Effective mass along ∇x from the ground state's density, in an orthorhombic lattice with space group Pcca

In the infinite continuum, H = −∇² + (∇²√ρ)/√ρ has ground state √ρ, where

ρ = 1 + 0.15 C₁ + 0.3 C₂ − 0.6 C₃
C₁ = cos y
C₂ = cos x sin y sin z
C₃ = sin 2x sin y cos z

The coordinates are the phases of the reciprocal basis vectors, in which ∇² = ∂x² + 1.5∂y² + 2∂z². For small k along ∇x the lowest band is φ|k|². Bound φ = m/m*, which is also a mean-field condensate's superfluid fraction at this density.

Bounds are rounded outwards (lower ones down, upper ones up). Percentages come from the printed numbers.

For periodic u, the state √ρ exp(iκ(x + u)) has energy κ²J, where J = ⟨ρ|∇(x + u)|²⟩ is a mean over the cell. The best u is exact to order κ², so φ = min J. Subdividing the cell proves 0.34 ≤ ρ ≤ 1.66, so φ ≥ 0.34. By Cauchy–Schwarz, any conserved current also gives a lower bound. A uniform one gives φ ≥ 1/⟨1/ρ⟩ ≥ 0.92, and straight streamlines (Leggett) the mean of each line's harmonic mean, φ ≥ 0.93. At fixed x, ρ averages to 1, so no u(x) improves on φ ≤ 1.

Any u has a residual r = ∇·ρ∇(x + u), and correcting it would lower J by exactly ⟨r (−∇·ρ∇)⁻¹ r⟩. Replacing ρ there by its extremes puts the minimum between J − R/0.34 and J − R/1.66, where R = ⟨r (−∇²)⁻¹ r⟩. These 16 waves are needed, with −∇²f = tf:

wave | t | mean square
f₁ = sin x sin y sin z | 4.5 | 1/8
f₂ = cos 2x sin y cos z | 7.5 | 1/8
f₃ = sin 2x | 4 | 1/2
f₄ = sin x sin 2y sin z | 9 | 1/8
f₅ = cos x sin 2z | 9 | 1/4
f₆ = sin 2x cos 2y | 10 | 1/4
f₇ = cos 2x sin 2y cos z | 12 | 1/8
f₈ = sin 2x cos 2z | 12 | 1/4
f₉ = cos x cos 2y sin 2z | 15 | 1/8
f₁₀ = sin 4x | 16 | 1/2
f₁₁ = cos 3x sin 2z | 17 | 1/4
f₁₂ = sin 2x cos 2y cos 2z | 18 | 1/8
f₁₃ = sin 4x cos 2y | 22 | 1/4
f₁₄ = cos 3x cos 2y sin 2z | 23 | 1/8
f₁₅ = sin 4x cos 2z | 24 | 1/4
f₁₆ = sin 4x cos 2y cos 2z | 30 | 1/8

∇x·∇C₁ = 0, ∇x·∇C₂ = −f₁ and ∇x·∇C₃ = 2 f₂. So u = 0 has r = −0.3 f₁ − 1.2 f₂ and R = 0.3²×(1/8)/4.5 + 1.2²×(1/8)/7.5 ≈ 0.02650, giving 0.922 ≤ φ ≤ 0.985, which gains nothing from below. Next vary u in f₁ and f₂.

−∇·(C₁∇f₁) = 3 f₄
−∇·(C₂∇f₁) = (1/4) f₃ − (5/8) f₆ − (3/4) f₈ + (9/8) f₁₂
−∇·(C₃∇f₁) = (3/8) f₅ − (3/4) f₉ − (7/8) f₁₁ + (5/4) f₁₄
−∇·(C₁∇f₂) = (9/2) f₇
−∇·(C₂∇f₂) = (3/4) f₅ − (9/8) f₉ + (5/4) f₁₁ − (13/8) f₁₄
−∇·(C₃∇f₂) = f₁₀ − (11/8) f₁₃ + (3/2) f₁₅ − (15/8) f₁₆

With coefficients c₁ and c₂, J = 1 + 0.075 c₁ + 0.3 c₂ + 0.5625 c₁² + 0.9375 c₂². Near its minimum, u = −0.07 f₁ − 0.16 f₂ has J ≈ 0.97351 and
r = 0.015 f₁ + 0.00525 f₃ + 0.0315 f₄ + 0.02025 f₅ − 0.013125 f₆ + 0.108 f₇ − 0.01575 f₈ − 0.0225 f₉ − 0.096 f₁₀ + 0.09675 f₁₁ + 0.023625 f₁₂ + 0.132 f₁₃ − 0.1305 f₁₄ − 0.144 f₁₅ + 0.18 f₁₆.
Then R ≈ 0.00124 (its largest parts being 23% from f₁₀, 17% from f₁₅ and 16% from f₁₃), so 0.9698 ≤ φ ≤ 0.9728. The best u has the symmetry of ∇x·∇ρ, and all such waves up to a cutoff give:

symmetrized waves in u | J ≤ | φ ≥ | φ ≤ | width/(1 − φ) | time
5 with t ≤ 7.5 | 0.9735 | 0.9699 | 0.9728 | 10% | 1 ms
12 with t ≤ 12 | 0.9734 | 0.9701 | 0.9727 | 9.3% | 0.9 ms
27 with t ≤ 19.5 | 0.9729 | 0.9709 | 0.9725 | 5.7% | 1 ms
60 with t ≤ 35 | 0.97219 | 0.97196 | 0.97214 | 0.64% | 6 ms
132 with t ≤ 57.5 | 0.972103 | 0.972079 | 0.972098 | 0.068% | 7 ms
292 with t ≤ 99 | 0.9720933 | 0.9720910 | 0.9720928 | 0.0064% | 11 ms
471 with t ≤ 135.5 | 0.97209239 | 0.97209214 | 0.97209234 | 0.00072% | 25 ms

So 1.02870885 ≤ m*/m ≤ 1.02870907. Second order in ρ − 1 gives 1 − 0.02650, which is provably too high, by about 5.0% of 1 − φ. Along ∇y, φ lies in [0.9751, 0.9752], so that direction is lighter. Along ∇z, φ lies in [0.9821, 0.9822], so that direction is lighter.

Changing the modulation gives:

ρ | second order | certified φ
1 + 0.075 C₁ + 0.15 C₂ − 0.3 C₃ | 0.9934 | [0.9932, 0.9933]
1 + 0.3 C₂ − 0.6 C₃ | 0.9735 | [0.9722, 0.9723]
1 + 0.15 C₁ − 0.6 C₃ | 0.9760 | [0.9749, 0.9750]
1 + 0.15 C₁ + 0.3 C₂ | 0.9975 | [0.9974, 0.9975]